The best order of 4 unequal ions in a linear harmonic trap

4 classical particles move on the x axis: 2 of kind A (charge q = 1, trap energy 0.5x² + 0.1x), 1 of kind B (charge q = 2, trap energy x² − x) and 1 of kind C (charge q = 3, trap energy 1.5x² − 1.5x). A pair at distance r adds qq′/r. Find the order in the ground state, and enclose its energy E₀.

Bounds, including the cost of other orders, are rounded outwards (lower ones down, upper ones up), and the closest rival's energy down and its slack up. Percentages come from the printed bounds.

In a fixed order each pair energy is convex in x′ − x, so it lies above its tangent at trial positions, a constant force qq′/r². The particles then decouple. With G the net force on one from the others and the linear term, minimizing kx²/2 − Gx, where k = q, gives E ≥ E_trial − Σ (kx − G)²/(2k) for that whole order. Take AACB at −1.9, −0.9, 0.4, 1.9. For each later particle, a row gives the distance, the pair energy and the force on that particle.
A₁ | 1, 1, 1 | 2.3, 1.304, 0.567 | 3.8, 0.526, 0.139
A₂ | 1.3, 2.308, 1.775 | 2.8, 0.714, 0.255
C₃ | 1.5, 4, 2.667
particle | G | kx | slack
A₁ | −1.806 | −1.9 | 0.0044
A₂ | −1.13 | −0.9 | 0.026
C₃ | 1.175 | 1.2 | 0.00010
B₄ | 4.061 | 3.8 | 0.017
The rows' pair energies sum to 2.83 + 3.022 + 4, and the trap adds 3.280. The minimum for AACB is therefore in [13.084, 13.133].

trial for AACB | lower | upper | gap/E₀
equal spacing 1.3 from −2.05, matched to the equilibrium | 12.0 | 13.5 | 11%
equilibrium rounded to 0.1 | 13.084 | 13.133 | 0.37%
equilibrium rounded to 0.01 | 13.122252 | 13.122353 | 0.00077%
equilibrium rounded to 0.001 | 13.1223192 | 13.1223263 | 5.4×10⁻⁵%

The closest rival, AABC, taken at −1.92, −0.98, 0.15, 1.63, has the unbalanced forces −0.017, 0.005, −0.006, 0.028, so it can't go below its energy less its slack, 13.294 − 0.001 = 13.293. Certifying all 12 orders at their equilibria, in interval arithmetic, took 0.02 s.
rank | order | spacings | E, at least
1 | AACB | 0.96, 1.34, 1.54 | 13.1223247
2 | AABC | 0.94, 1.13, 1.48 | 13.294
3 | ABAC | 1.25, 0.96, 1.25 | 14.17
4 | ACAB | 1.49, 1.11, 1.12 | 14.31
5 | ABCA | 1.29, 1.44, 1.24 | 14.91
6 | ACBA | 1.51, 1.42, 1.05 | 14.98
7 | BAAC | 0.95, 0.76, 1.24 | 15.29
8 | CAAB | 1.07, 0.75, 1.09 | 15.90
9 | BACA | 0.98, 1.21, 1.24 | 16.00
10 | CABA | 1.10, 1.01, 1.04 | 16.52
11 | BCAA | 1.46, 1.08, 0.85 | 16.98
12 | CBAA | 1.38, 0.91, 0.84 | 17.26
The first equilibrium's energy is at most 13.1223248. So 13.1223247 ≤ E₀ ≤ 13.1223248, and the ground state is AACB. Any other order costs at least 0.17 more, about 1.3% of E₀.